Three qubits on a triangle with XY exchange, and one mode with longitudinal coupling

With Pauli matrices X, Y, Z and an untruncated oscillator a, in units of a's quantum,
H = 0.5(Z₁ + Z₂ + Z₃) − 0.5(X₁X₂ + Y₁Y₂ + X₁X₃ + Y₁Y₃ + X₂X₃ + Y₂Y₃) + a†a + (0.4(Z₁ + Z₃) − 0.8Z₂)(a + a†).
Bound the ground energy E from below, by sums of squares and by constraints on the ground state's moments.

Bounds are rounded outwards (lower ones down, upper ones up). Gaps and percentages come from the printed numbers, unless stated otherwise.

H is real and commutes with Z₁Z₂Z₃ and the relabelling (3 → 1, 1 → 3). A Ritz state with up to 16 quanta gives E ≤ −3.41002, which is S ≈ 0.910 below the uncoupled level at −2.500. Dropping the square A†A with A = 0.4(Z₁ + Z₃) − 0.8Z₂ + a leaves −0.96 + 0.5(Z₁ + Z₂ + Z₃) − 0.5(X₁X₂ + Y₁Y₂ + X₁X₃ + Y₁Y₃ + X₂X₃ + Y₂Y₃) + 0.64(Z₁Z₂ + Z₂Z₃) − 0.32Z₁Z₃, so E ≥ −4.0872, a gap of 0.74 S.

Any other squares A†A may be dropped too, if what remains acts on the qubits alone. Letting A combine a, a† and qubit operators of the same symmetry gives −3.4838, closing 89% of that gap. Further terms in A, the best pair first, with the runners-up in brackets:
Z₂a and Z₂a†: −3.4208, 98% closed (in their place, the pair with Z₁Z₃a would reach about −3.4208 and that with X₁Z₂X₃a −3.4759).

Pruned and rounded, such a certificate is H = R + Σ Qᵢⱼvᵢ†vⱼ, with Q positive semidefinite and given by its lower triangle:
v = (1, Z₁ + Z₃, Z₂, i(X₁Y₂ + Y₂X₃), i(Y₁X₂ + X₂Y₃), a, a†, Z₂a, Z₂a†),
Q = [0.017; 0.013, 0.18; 0.01, −0.296, 0.692; 0.002, 0.078, −0.172, 0.045; −0.002, −0.078, 0.172, −0.044, 0.045; 0.006, 0.231, −0.394, 0.101, −0.101, 0.318; 0.003, 0.169, −0.396, 0.101, −0.101, 0.215, 0.236; −0.009, 0.171, −0.389, 0.096, −0.096, 0.221, 0.221, 0.233; −0.001, −0.171, 0.38, −0.096, 0.096, −0.221, −0.221, −0.215, 0.213].
Expanding reproduces H's terms with oscillators, for example:
Z₁a: 0.231 + 0.169 = 0.4
Z₂a: −0.009 − 0.001 − 0.394 − 0.396 = −0.8
a†a: 0.318 + 0.236 + 0.233 + 0.213 = 1
a: 0.006 + 0.003 − 0.389 + 0.38 = 0
X₁X₂a: 0.096 − 0.096 = 0
iX₁Y₂a: −0.101 + 0.101 = 0
iY₁X₂a: 0.101 − 0.101 = 0
Y₁Y₂a: 0.096 − 0.096 = 0
Z₁Z₂a: 0.171 − 0.171 = 0
a²: 0.215 − 0.215 = 0
What remains is R = −1.698 + 0.474(Z₁ + Z₃) + 0.922Z₂ + 0.68(Z₁Z₂ + Z₂Z₃) − 0.59(X₁X₃ + Y₁Y₃) − 0.36Z₁Z₃, whose lowest eigenvalue gives E ≥ −3.444. This short version closes 95% of the first gap.

Allowing every A that is linear in the oscillator is the same as minimizing ⟨H⟩ over moments of degree 2 with all ⟨A†A⟩ ≥ 0, and gives −3.4126. An eigenstate also has ⟨[H, O]⟩ = 0, which that optimum violates. Of the most violated cases, these four gain most, with shares from unrounded bounds:
[H, X₁X₂Z₃a] = −0.4X₁X₂ − 0.8iX₁Y₂Z₃ + 0.4iY₁X₂Z₃ + i(X₁Y₃a + X₂Y₃a) − X₁X₂Z₃a + i(X₁Y₂Z₃a + Y₁X₂Z₃a) − 1.6i(X₁Y₂Z₃a² + X₁Y₂Z₃a†a) + 0.8i(Y₁X₂Z₃a² + Y₁X₂Z₃a†a) has the mean 0.071. Imposed alone, it closes 28% of what is left.
[H, Y₁Y₂Z₃a] = −0.4Y₁Y₂ − 0.4iX₁Y₂Z₃ + 0.8iY₁X₂Z₃ − i(Y₁X₃a + Y₂X₃a) − i(X₁Y₂Z₃a + Y₁X₂Z₃a) − Y₁Y₂Z₃a − 0.8i(X₁Y₂Z₃a² + X₁Y₂Z₃a†a) + 1.6i(Y₁X₂Z₃a² + Y₁X₂Z₃a†a) has the mean 0.071. Imposed alone, it closes 28% of what is left.
[H, Y₁Y₂a] = −0.4iX₁Y₂ + 0.8iY₁X₂ − 0.4Y₁Y₂Z₃ − i(X₁Y₂a + Y₁X₂a) − Y₁Y₂a − i(Y₁Z₂X₃a + Z₁Y₂X₃a) − 0.8i(X₁Y₂a² + X₁Y₂a†a) + 1.6i(Y₁X₂a² + Y₁X₂a†a) has the mean −0.071. Imposed alone, it closes 28% of what is left.
[H, X₁X₂a] = −0.8iX₁Y₂ + 0.4iY₁X₂ − 0.4X₁X₂Z₃ − X₁X₂a + i(X₁Y₂a + Y₁X₂a) + i(X₁Z₂Y₃a + Z₁X₂Y₃a) − 1.6i(X₁Y₂a² + X₁Y₂a†a) + 0.8i(Y₁X₂a² + Y₁X₂a†a) has the mean −0.071. Imposed alone, it closes 28% of what is left.
A ground state has ⟨O†[H, O]⟩ ≥ 0 as well, since O cannot lower its energy. One case limits the fourth moment:
O = a²: ⟨0.8(Z₁a†²a + Z₃a†²a) − 1.6Z₂a†²a + 2a†²a²⟩ ≤ 0.

In the table O runs over the products whose commutator fits the degree, and ⟨Oᵢ†[H, Oⱼ]⟩ is a positive matrix. A row keeps the bound from a subset of its constraints if that came out higher.
constraints | moments | lower bound | gap/S | time
degree 2: squares | 67 | −3.4126 | 0.0028 | 20 ms
and [H, O] | 67 | −3.41075 | 8.0e-4 | 20 ms
and O†[H, O] | 67 | −3.41075 | 8.0e-4 | 0.1 s
degree 4: squares alone | 161 | −3.4126 | 0.0028 | 0.1 s
and O†[H, O] for O = a² | 161 | −3.41070 | 7.5e-4 | 80 ms
and [H, O] | 161 | −3.41029 | 3.0e-4 | 80 ms
and O†[H, O] | 161 | −3.41029* | 3.0e-4 | 1 s
*Proved, but the solver was too inaccurate to tell whether these constraints give more.
Squares of degree 4 alone gain nothing, as their quartic terms cannot cancel. The solver's residuals are bounded with the ground state's ‖aᵏψ‖ ≤ 1.6ᵏ, which follows from taking those powers for O. Maximizing ⟨H⟩ under the last row's constraints gives E ≤ −3.40986 with no trial state.

With ⟨H⟩ held below the Ritz bound, the sixth row encloses these moments of the equal mixture of ground states:
moment | first row's optimum (uncertified) | proved
⟨Z₁⟩ | −0.904 | [−0.917, −0.915]
⟨Z₂⟩ | 0.808 | [0.830, 0.833]
⟨X₁X₂⟩ | 0.348 | [0.3457, 0.3465]
⟨Y₁Y₂⟩ | 0.348 | [0.3457, 0.3465]
⟨X₁X₃⟩ | 0.096 | [0.083, 0.085]
⟨Y₁Y₃⟩ | 0.096 | [0.083, 0.085]
⟨Z₁a⟩ | −1.306 | [−1.328, −1.325]
⟨Z₂a⟩ | 1.242 | [1.253, 1.256]
⟨a²⟩ | 2.038 | [2.062, 2.067]